8 to 24 fermions held together by a linear potential in one dimension

N identical fermions move in the one-dimensional continuum at zero total momentum, with H = Σpᵢ²/2m + Σv(rᵢⱼ) over all pairs and v(r) = r. Units are ħ = m = 1. They have four spin states. Bound the bottom E of the spectrum when these hold 2 + 2 + 2 + 2, 4 + 4 + 4 + 4 or 6 + 6 + 6 + 6 particles.

Bounds are rounded outwards (lower ones down, upper ones up), with each boson energy in the summary rounded up. Gaps come from the printed numbers.

Pairs. At zero total momentum H is the sum over pairs of ap² + v with a = 2/N (Hall–Post), so an even pair is above that operator's lowest even level, and an odd pair above its lowest odd one. Even pairs outnumber odd ones by at most Σ(column − row) over the Young diagram whose columns are the spin populations.
Stars. H is also half the sum, over each choice of a central particle, of the others moving independently around it in ap² + v with a = 1/(N − 1) (Lévy-Leblond). They must fill its levels by Pauli's rule. Let Fₙ be the sum of the lowest n, and F′ₙ the same for particles that must vanish at the centre, which see each odd level twice. A spin state with n particles then contributes [(N − n)Fₙ + nF′ₙ₋₁]/2.
Upper bounds come from determinants of oscillator orbitals, the lowest being exp(−r²/2s). With Q quanta, their internal kinetic energy is (Q + (1/2)(N − 1))/2s, and their potential energy is a sum of Talmi integrals Iₖ, the means of v in the densities r²ᵏ exp(−r²/2s). As v is concave in r², any tangent α + λr² lies above it, and that solvable problem bounds E from the same side (envelope theory).

N = 2 + 2 + 2 + 2. At a = 1/4 the even and odd levels are at least 0.641 and 1.472. The diagram gives 8, so at least 10 of the 28 pairs are odd, and E ≥ 18 × 0.641 + 10 × 1.472 ≥ 26.25. At a = 1/7 the lowest states are at or above 0.532, 1.222 and 1.698, so E ≥ 12 F₂ + 4 F′₁ = 12 × 1.754 + 4 × 1.222 ≥ 25.93. The determinant has Q = 4 and ⟨H⟩ = 3.75/s + (33/2)I₀ + 7I₁ + (9/2)I₂. At s = 0.366, I₀, I₁, … ≈ 0.48270, 0.96541, 1.2872, so ⟨H⟩ ≈ 10.246 + 20.515 and E ≤ 30.77. The tangent at r = 0.831 has α ≈ 0.4155 and λ ≈ 0.6017, so E ≤ 28α + 7.5√(16λ) ≤ 34.91.

N = 4 + 4 + 4 + 4. At a = 1/8 the even and odd levels are at least 0.509 and 1.169. The diagram gives 0, so at least 60 of the 120 pairs are odd, and E ≥ 60 × 0.509 + 60 × 1.169 ≥ 100.6. At a = 1/15 the lowest states are at or above 0.413, 0.948, 1.317, 1.657 and 1.954, so E ≥ 24 F₄ + 8 F′₃ = 24 × 4.335 + 8 × 3.553 ≥ 132.4. The determinant has Q = 24 and ⟨H⟩ ≈ 15.75/s + 203.7 √s. At s = 0.288, ⟨H⟩ ≈ 54.7 + 109.3 and E ≤ 164.0. The tangent at r = 1.03 has α ≈ 0.5150 and λ ≈ 0.4854, so E ≤ 120α + 31.5√(32λ) ≤ 186.0.

N = 6 + 6 + 6 + 6. At a = 1/12 the even and odd levels are at least 0.444 and 1.021. The diagram gives −24, so at least 150 of the 276 pairs are odd, and E ≥ 126 × 0.444 + 150 × 1.021 ≥ 209.0. At a = 1/23 the lowest states are at or above 0.358, 0.822, 1.142, 1.437, 1.694, 1.941 and 2.167, so E ≥ 36 F₆ + 12 F′₅ = 36 × 7.394 + 12 × 6.459 ≥ 343.6. The determinant has Q = 60 and ⟨H⟩ ≈ 35.75/s + 568.4 √s. At s = 0.251, ⟨H⟩ ≈ 142.4 + 284.8 and E ≤ 427.2. The tangent at r = 1.17 has α ≈ 0.58500 and λ ≈ 0.42735, so E ≤ 276α + 71.5√(48λ) ≤ 485.3.

Summary. The first bound puts every pair in the even level. The gap is between the best lower bound and the upper one, relative to the trial state's kinetic energy.
N | no Pauli rule | parity | stars | upper bound | gap
2 + 2 + 2 + 2 | 17.94 | 26.25 | 25.93 | 30.77 | 44% (parity)
4 + 4 + 4 + 4 | 61.0 | 100.6 | 132.4 | 164.0 | 58% (stars)
6 + 6 + 6 + 6 | 122.5 | 209.0 | 343.6 | 427.2 | 59% (stars)
Subtracting the energy of a Gaussian state of as many bosons proves that antisymmetry costs at least 26.25 − 18.07 = 8.18 for N = 8, 132.4 − 61.5 = 70.9 for N = 16 and 343.6 − 123.5 = 220.1 for N = 24.